Ising chain of five spins with a uniform cavity mode

With Pauli matrices X, Y, Z, and no cut-off on the quanta, whose energy is the unit,
H = h + a†a + gV(a + a†), g = 0.4,
h = X₁ + X₂ + X₃ + X₄ + X₅ + 0.25(Z₁Z₂ + Z₂Z₃ + Z₃Z₄ + Z₄Z₅),
V = Z₁ + Z₂ + Z₃ + Z₄ + Z₅.
Enclose the lowest energy E.

Bounds are rounded outwards (lower ones down, upper ones up). Gaps come from the printed numbers.

h has the lowest level −5.0626. With |A|² = A†A, dropping |a + gV|² leaves h − 0.16V² ≥ −6.002, where
V² = 5 + 2(Z₁Z₂ + Z₁Z₃ + Z₁Z₄ + Z₁Z₅ + Z₂Z₃ + Z₂Z₄ + Z₂Z₅ + Z₃Z₄ + Z₃Z₅ + Z₄Z₅).
The bound ignores the commutators
C = [h, V] = −2i(Y₁ + Y₂ + Y₃ + Y₄ + Y₅),
D = [V, C] = −4(X₁ + X₂ + X₃ + X₄ + X₅),
C†C = 20 + 8(Y₁Y₂ + Y₁Y₃ + Y₁Y₄ + Y₁Y₅ + Y₂Y₃ + Y₂Y₄ + Y₂Y₅ + Y₃Y₄ + Y₃Y₅ + Y₄Y₅).

Eigenstates have ⟨[H, Va]⟩ = ⟨(C − V)a − gV²⟩ = 0. Adding cg times this and its adjoint turns the square into |a + g(1 − c)V − gcC|², and leaves h − g²[(1 + c²)V² − c(1 − c)D + c²C†C]. Its lowest level, a lower bound on E for any c, is at least −5.687 at c = 0.15, −5.643 at 0.2, −5.629 at 0.25, −5.646 at 0.3 and −5.928 at 0.4 (near the best of eleven values tried, 10 ms in all). For c = 0.25 the operator is
h − 0.17V² + 0.03D − 0.01C†C = −1.05 + 0.88(X₁ + X₂ + X₃ + X₄ + X₅) − 0.08(Y₁Y₂ + Y₁Y₃ + Y₁Y₄ + Y₁Y₅ + Y₂Y₃ + Y₂Y₄ + Y₂Y₅ + Y₃Y₄ + Y₃Y₅ + Y₄Y₅) − 0.09(Z₁Z₂ + Z₂Z₃ + Z₃Z₄ + Z₄Z₅) − 0.34(Z₁Z₃ + Z₁Z₄ + Z₁Z₅ + Z₂Z₄ + Z₂Z₅ + Z₃Z₅).

The adiabatic bound works with the coordinate q = (a + a†)/2 instead. The zero-point energy of an oscillator of frequency κ gives a†a ≥ (1 − κ²)q² − (1 − κ)/2, and what is left can be minimized at each q. The lowest level of h + 0.8qV is concave in q, so it lies above its chords, and its slope is at most 4 in size. At q = 0, ±0.4, …, ±2.4 it is at least −5.063, −5.239, −5.749, −6.55, −7.579, −8.773, −10.079. With κ = 0.2 the worst piece is −4.147 − 2.0025q + 0.96q² − 0.4, at q ≈ 1.043, so E ≥ −5.592. A finer and wider grid gives −5.569 at κ = 0.2, and a coherent state at q = 1 gives E ≤ −5.116.

Ritz gives −5.260 with 1 quantum, −5.331 with 2, −5.390 with 4 and −5.40975 with 8. From below, E ≥ x if every 32×32 pivot Fₙ = h + n − x − (n + 1)g²VFₙ₊₁⁻¹V is positive, where a completed square shows Fₙ ≥ n/2 for large n. With that and Ritz at 27 quanta, E is in [−5.4101851, −5.4101850] (50 ms). Relative to the shift from h's level (≈ 0.348) the gaps are 170% (square), 63% (commutator) and 46% (adiabatic).

uncertified means | h | V² | D | C†C
lowest level at c = 0 | −4.60 | 8.74 | 18.96 | 10.50
at c = 0.25 | −4.49 | 9.44 | 18.63 | 9.63
Ritz state, with ⟨a†a⟩ ≈ 0.57 | −4.41 | 7.94 | 18.00 | 21.87

As g varies, with the lower bounds on the left:
g | square | commutator (c) | adiabatic (κ) | E | coherent state
0.1 | −5.105 | −5.084 (0.2) | −5.083 (0.96) | [−5.076, −5.075] | −5.062
0.2 | −5.239 | −5.154 (0.2) | −5.138 (0.85) | [−5.116, −5.115] | −5.062
0.3 | −5.502 | −5.297 (0.25) | −5.264 (0.6) | [−5.200, −5.199] | −5.062
0.4 | −6.002 | −5.629 (0.25) | −5.569 (0.2) | [−5.411, −5.410] | −5.116
0.6 | −9.091 | −8.942 (0.1) | −9.279 (0.05) | [−8.810, −8.809] | −8.781
0.8 | −15.539 | −15.483 (0.05) | −15.918 (0) | [−15.425, −15.424] | −15.413